Ground state of a quantum tree with two Dirichlet ends

The wires are AB, AC, AD, DE, DF, DG, EH, FI, EO, FO of length 1. On each, the Hamiltonian is −d²/dx². At an end marked O, ψ = 0. At the vertices A to I, ψ is continuous and its outgoing slopes add up to zero. Bound the lowest level λ₁.

Bounds are rounded outwards (lower ones down, upper ones up), and the tabulated energies are rounded up. Gaps come from the printed bounds.

The total length is 10, and cutting AB, AC, AD, DG, EH or FI would isolate a part from O, so rearrangement onto an interval with one free end gives λ₁ ≥ π²/400 ≥ 0.0246.

The torsion function w solves −w″ = 1. Its vertex values, named after the vertices, obey Σ(own − neighbour's)/ℓ = Σℓ/2, summed over a vertex's wires, of lengths ℓ:

6A − 2B − 2C − 2D = 3
−2A + 2B = 1
−2A + 2C = 1
−A + 4D − E − F − G = 2
−2D + 6E − 2H = 3
−2D + 6F − 2I = 3
−2D + 2G = 1
−2E + 2H = 1
−2F + 2I = 1

So (A, B, C, D, E, F, G, H, I) = (19, 20, 20, 14, 9, 9, 15, 10, 10)/2.

wire | ℓ | w, with x from the first end | maximum | ∫w | ∫w²
AB | 1 | 19/2 + x − x²/2 | 10 at B | 59/6 | 96.72
AC | 1 | 19/2 + x − x²/2 | 10 at C | 59/6 | 96.72
AD | 1 | 19/2 − 2x − x²/2 | 19/2 at A | 25/3 | 69.97
DE | 1 | 7 − 2x − x²/2 | 7 at D | 35/6 | 34.55
DF | 1 | 7 − 2x − x²/2 | 7 at D | 35/6 | 34.55
DG | 1 | 7 + x − x²/2 | 15/2 at G | 22/3 | 53.80
EH | 1 | 9/2 + x − x²/2 | 5 at H | 29/6 | 23.38
FI | 1 | 9/2 + x − x²/2 | 5 at I | 29/6 | 23.38
EO | 1 | 9/2 − 4x − x²/2 | 9/2 at E | 7/3 | 7.13
FO | 1 | 9/2 − 4x − x²/2 | 9/2 at F | 7/3 | 7.13

For a positive function, the least value of −w″/w is a lower bound (Barta), so λ₁ ≥ 1/max w ≥ 0.1000. As a trial state, w gives λ₁ ≤ ∫w/∫w² ≈ 61.33/447.3, at most 0.1372.

A bound on λ₂ comes from the trace of the Green function. Between vertices it is the inverse R of the conductance matrix, and 4R has the lower triangle

A: 8
B: 8 12
C: 8 8 12
D: 4 4 4 4
E: 2 2 2 2 3
F: 2 2 2 2 1 3
G: 4 4 4 4 2 2 8
H: 2 2 2 2 3 1 2 7
I: 2 2 2 2 1 3 2 1 7

Setting ψ = 0 at all vertices lowers no level, and reduces Σ1/λₙ by T = Σℓ(Rᵤᵤ + Rᵤᵥ + Rᵥᵥ)/3 = (28 + 28 + 16 + 9 + 9 + 16 + 13 + 13 + 3 + 3)/12 = 23/2. It leaves the lowest levels π² and π². So 1/λ₁ ≤ T + 1/π², or λ₁ ≥ 0.08619, and 1/λ₂ ≤ T + 2/π² − 1/0.1372, or λ₂ ≥ 0.226.

With more digits, the energy of w is 61.333/447.33 ≈ 0.13711, and its variance is 10/447.33 − 0.13711² ≈ 0.003556. Temple's bound is 0.13711 − 0.003556/(0.226 − 0.13711), so λ₁ ≥ 0.0971, no better than Barta's 0.1000. Each further step solves −v″ = w and replaces w by v. The table gives its energy and variance, and Temple's bound both with λ₂ ≥ 0.226 and with λ₂ ≥ 0.616, which an exact count of levels proves.

step | upper | variance | lower, with 0.226 | with 0.616 | smaller gap/upper | time so far
1 | 0.13711 | 0.003556 | 0.0971 | 0.1296 | 5.5% | <1 ms
2 | 0.13330 | 8.6×10⁻⁵ | 0.13237 | 0.13312 | 0.14% | 2 ms
3 | 0.1331337 | 3.912×10⁻⁶ | 0.1330915 | 0.1331255 | 0.0062% | 3 ms
4 | 0.13312599 | 1.82×10⁻⁷ | 0.13312403 | 0.13312561 | 0.00029% | 4 ms